Density-matrix conditions for a 10-site piece of the square lattice in the Hubbard model

The sites, with one orbital each, lie on a square grid:

 1   2   3   4
     5   6   7
         8   9  10

The 12 nearest-neighbour bonds are 1–2–3–4, 5–6–7, 8–9–10, 2–5, 3–6, 4–7, 6–8 and 7–9. The Hamiltonian is H = −t Σ hᵢⱼ + U Σ nᵢ↑nᵢ↓, where hᵢⱼ = Σσ (c†ᵢσ cⱼσ + h.c.) hops along a bond. Here t = 1 and U = 4, so energies are in units of t.

We bound E₀, the lowest energy of this finite lattice model with 10 electrons and any spin, by minimizing ⟨H⟩ under conditions that every two-electron density matrix obeys. The dual solutions are verified in interval arithmetic.

Bounds are rounded outwards (lower ones down, upper ones up). Gaps, gains and their percentages come from the printed numbers.

The one-electron levels are ±2.732, ±1.732, ±1, ±0.732 and 0 (twice), so 10 free electrons leave an open shell, with two in the two orbitals at 0. The best determinant found, with Sᶻ = 1, gives E₀ ≤ −5.185 and a Lanczos vector of spin 1 over 63,504 determinants gives E₀ ≤ −5.961, a correlation energy of 0.776.

Averaged over spin rotations and the symmetry (1↔10, 2↔9, 3↔7, 5↔8), the one- and two-electron density matrices have 1358 distinct entries, which fix ⟨H⟩ and are tied by ⟨Σnᵢ⟩ = 10 and ⟨c†c(Σnᵢ − 10)⟩ = 0. Condition D asks for ⟨A†A⟩ ≥ 0 for every combination A of products cc, which gives blocks of 55 singlet and 45 triplet pairs. Alone, it lets all 45 electron pairs take the ground state of two electrons with the one-body terms divided by 9. That energy is at least −0.5380 for a singlet and −0.4961 for a triplet, so E₀ ≥ 45×(−0.5380) = −24.2100. This puts 8.73 electrons in one orbital.

Q does the same for c†c†, and G for c†c less a constant, with 100 charge and 100 spin operators. T1 and T2 ask for ⟨A†A + AA†⟩ ≥ 0 with A made of ccc or of c†cc, in which three-electron terms cancel. Here their terms lie on at most two sites or on one of the 21 connected triples. Symmetry splits the blocks further.

conditions | largest block | seconds | E₀ ≥ | gap/correlation energy
DQ | 31 | 1.3 | −8.491 | 326%
DG | 52 | 3.6 | −6.593 | 81%
DQG | 52 | 4.0 | −6.533 | 74%
DQG + T1 | 67 | 5.2 | −6.397 | 56%
DQG + T2 terms within a bond | 52 | 4.0 | −6.533 | 74%
DQG + T2 terms on any two sites | 144 | 6.0 | −6.339 | 49%
DQG + T1 + T2 | 207 | 15 | −6.230 | 35%

The optima found violate the missing conditions by these lowest eigenvalues, for A with a unit vector of coefficients over distinct products of spin orbitals.

optimum | Q (singlet, triplet) | G (charge, spin) | T1 (spin ½, 3/2) | T2 (spin ½, 3/2)
D | −3.7, −3.7 | −8.4, −35 | −3.5, −3.0 | −23, −23
DQ | imposed | −0.52, −0.52 | −0.13, −0.062 | −0.53, −0.51
DG | −0.053, −0.019 | imposed | −0.039, −0.022 | −0.060, −0.034
DQG | imposed | imposed | −0.031, −0.023 | −0.058, −0.037
DQG + T1 | imposed | imposed | imposed | −0.047, −0.026

A most violated T2 operator at the DQG optimum has 7%, 85% and 8% of its weight on one, two and three sites. Of the 0.303 that T1 and T2 gain together, T1 alone brings 45% and T2 within bonds 0%. Taking one block out of DQG lowers its unrounded bound by 0.303 for G's spin block, 0.121 for G's charge block, 0.056 for D's singlets and 0.056 for Q's singlets, and by under 0.001 for D's triplets or Q's triplets. Some of the uncertified optimal moments compare with the symmetry-averaged trial state's as follows.

moment | DQ | DQG | all five | trial state
⟨n₁↑n₁↓⟩ | 0.043 | 0.060 | 0.063 | 0.065
⟨n₂↑n₂↓⟩ | 0.063 | 0.107 | 0.116 | 0.117
⟨n₃↑n₃↓⟩ | 0.051 | 0.087 | 0.099 | 0.101
⟨n₄↑n₄↓⟩ | 0.058 | 0.091 | 0.096 | 0.098
⟨n₅↑n₅↓⟩ | 0.047 | 0.074 | 0.081 | 0.085
⟨h₁₂⟩ | 1.299 | 1.096 | 1.100 | 1.112
⟨h₂₃⟩ | 0.691 | 0.725 | 0.721 | 0.678
⟨h₂₅⟩ | 0.755 | 0.770 | 0.762 | 0.748
⟨h₃₄⟩ | 1.065 | 0.941 | 0.940 | 0.938
⟨h₃₆⟩ | 0.494 | 0.572 | 0.583 | 0.550
⟨S₁·S₂⟩ | −0.992 | −0.434 | −0.413 | −0.416
⟨S₂·S₃⟩ | −0.314 | −0.173 | −0.184 | −0.172
⟨S₂·S₅⟩ | −0.376 | −0.202 | −0.208 | −0.215
⟨S₃·S₄⟩ | −0.710 | −0.303 | −0.313 | −0.322
natural occupation 4 | 1.828 | 1.651 | 1.608 | 1.597
natural occupation 5 | 1.000 | 1.000 | 0.999 | 1.000
natural occupation 6 | 1.000 | 1.000 | 0.999 | 1.000
natural occupation 7 | 0.172 | 0.350 | 0.392 | 0.403

As the electron number N varies, the first three rungs give these lower bounds.

N | best determinant | trial spin | E₀ ≤ | DQ | DG | DQG | last gap/correlation energy
6 | −7.765 | 0 | −8.635 | −9.805 | −8.948 | −8.906 | 31%
7 | −7.383 | 1/2 | −8.481 | −10.211 | −9.055 | −8.984 | 46%
8 | −6.821 | 0 | −8.118 | −10.322 | −8.805 | −8.703 | 45%
9 | −5.980 | 1/2 | −7.103 | −9.771 | −8.040 | −7.929 | 74%
10 | −5.185 | 1 | −5.961 | −8.491 | −6.593 | −6.533 | 74%
11 | −1.980 | 1/2 | −3.103 | −5.771 | −4.359 | −3.929 | 74%
12 | 1.179 | 0 | −0.118 | −2.322 | −1.570 | −0.703 | 45%